Temple's bound with a proved gap for a 16-site piece of the square lattice in the Hubbard model

The sites, with one orbital each, lie on a square grid:

 1   2   3   4   5   6
 7   8   9      10  11
        12  13  14
            15  16

The 20 nearest-neighbour bonds are 1–2–3–4–5–6, 7–8–9, 10–11, 12–13–14, 15–16, 1–7, 2–8, 3–9, 5–10, 6–11, 9–12, 10–14, 13–15 and 14–16. The Hamiltonian is H = −t Σ hᵢⱼ + U Σ nᵢ↑nᵢ↓, where hᵢⱼ = Σσ (c†ᵢσ cⱼσ + h.c.) hops along a bond. Here t = 1 and U = 3, so energies are in units of t.

With four electrons and total spin 0, this finite lattice model has 5,440 multiplets, with energies E₀ ≤ E₁ ≤ …. We bound E₀ from both sides, using only products of the Hamiltonian with vectors.

Bounds are rounded outwards: lower ones (including Temple's ρ) down, and upper ones (the mean energies) up. Differences and percentages come from the printed numbers.

Temple's inequality says that a state with mean energy m and variance σ² gives E₀ ≥ m − σ²/(ρ − m), provided that m < ρ ≤ E₁. It follows from ⟨(H − E₀)(H − ρ)⟩ ≥ 0. A Ritz value for E₁ is an upper bound, so it can't serve as ρ. But the repulsion is positive, so no level Eⱼ falls as U grows, and at U = 0 all are known. The one-electron levels are ±2.6180, ±2.3705, ±2.0155, ±1.3998, ±1, ±0.5283, ±0.3820 and ±0.2830. Listing their occupations from the lowest up, the free singlets begin:

level | occupations | energy
E₀ | 22 | −9.9770
E₁ | 211 | −9.6220
E₂ | 121 | −9.3745
E₃ | 202 | −9.2670
E₄ | 112 | −9.0195
E₅ | 2101 | −9.0063

The free E₁ gives ρ = −9.623, but at U = 3 the best trial state has m = −9.428232, which is above it. So start from E₃ ≥ −9.268 and raise U in steps, with the start and the steps planned from the numerical low spectrum up to the final U. Eⱼ ≥ x means that at most j levels lie below x, so finding i of them in a window under x leaves at most j − i below the window, there and at all larger U. Residuals verify each value to 10⁻⁴ (0.03 s in all, without the planning).

U | known | eigenvalues found below that | conclusion
0.35 | E₃ ≥ −9.268 | −9.2760 | E₂ ≥ −9.277
1.4 | E₂ ≥ −9.277 | −9.2826 | E₁ ≥ −9.283

So ρ = −9.283 is valid at U = 3, whereas such a chain from E₂ is estimated to end near −9.38. The trial states are Lanczos vectors grown from the free ground singlet, which has Σ⟨nᵢ↑nᵢ↓⟩ = 2×0.00903 + 2×0.04641 + 2×0.02743 + 2×0.00263 + 2×0.01514 + 2×0.00466 + 2×0.03884 + 2×0.00711 = 0.30250, and so m ≈ −9.9770 + 3×0.30250. The tridiagonal matrix begins with −9.07, −1.10, −0.80, 4.26, −0.14 on its diagonal and 1.51, 3.03, 5.63, 5.87 beside it. Lehmann's bound is Temple's for the vector of the same Krylov space that makes it highest. Widths are shares of the 0.359 that m gains in all.

Lanczos steps | m ≥ E₀ | σ² | ρ − m | Temple | width | Lehmann | width
0 | −9.069 | 2.29 | −0.214 | no bound | – | no bound | –
1 | −9.346 | 0.299 | 0.063 | −14.1 | 1324% | −13.7 | 1213%
2 | −9.386 | 0.165 | 0.103 | −10.99 | 447% | −10.43 | 291%
3 | −9.403 | 0.0627 | 0.120 | −9.93 | 147% | −9.74 | 94%
4 | −9.414 | 0.0485 | 0.131 | −9.79 | 105% | −9.59 | 49%
6 | −9.4248 | 0.01395 | 0.1418 | −9.524 | 28% | −9.467 | 12%
8 | −9.4275 | 0.00279 | 0.1445 | −9.447 | 5.4% | −9.4371 | 2.7%
10 | −9.4280 | 0.000510 | 0.1450 | −9.4316 | 1.0% | −9.4300 | 0.56%
12 | −9.42817 | 0.000192 | 0.14517 | −9.4295 | 0.37% | −9.42871 | 0.15%
15 | −9.428227 | 0.0000224 | 0.145227 | −9.42839 | 0.045% | −9.428305 | 0.022%
20 | −9.428232 | 0.00000020 | 0.145232 | −9.428234 | 0.00056% | −9.428233 | 0.00028%

Taking E₀ ≈ −9.428232, after six steps the upper bound is off by 0.0034 and Temple's by 0.096. The inequality allows the admixed states to sit at ρ, 0.145 above E₀, while their typical excitation energy σ²/(m − E₀) is 0.01395/0.0034 ≈ 4.1. The numerical E₁ ≈ −9.059 in place of ρ would narrow Temple's last bracket by a factor of 2.54. Temple's last bound is −9.428234, and Lehmann's best gives −9.428233 ≤ E₀ ≤ −9.428232. This singlet is nondegenerate, with the next at least 0.145232 higher.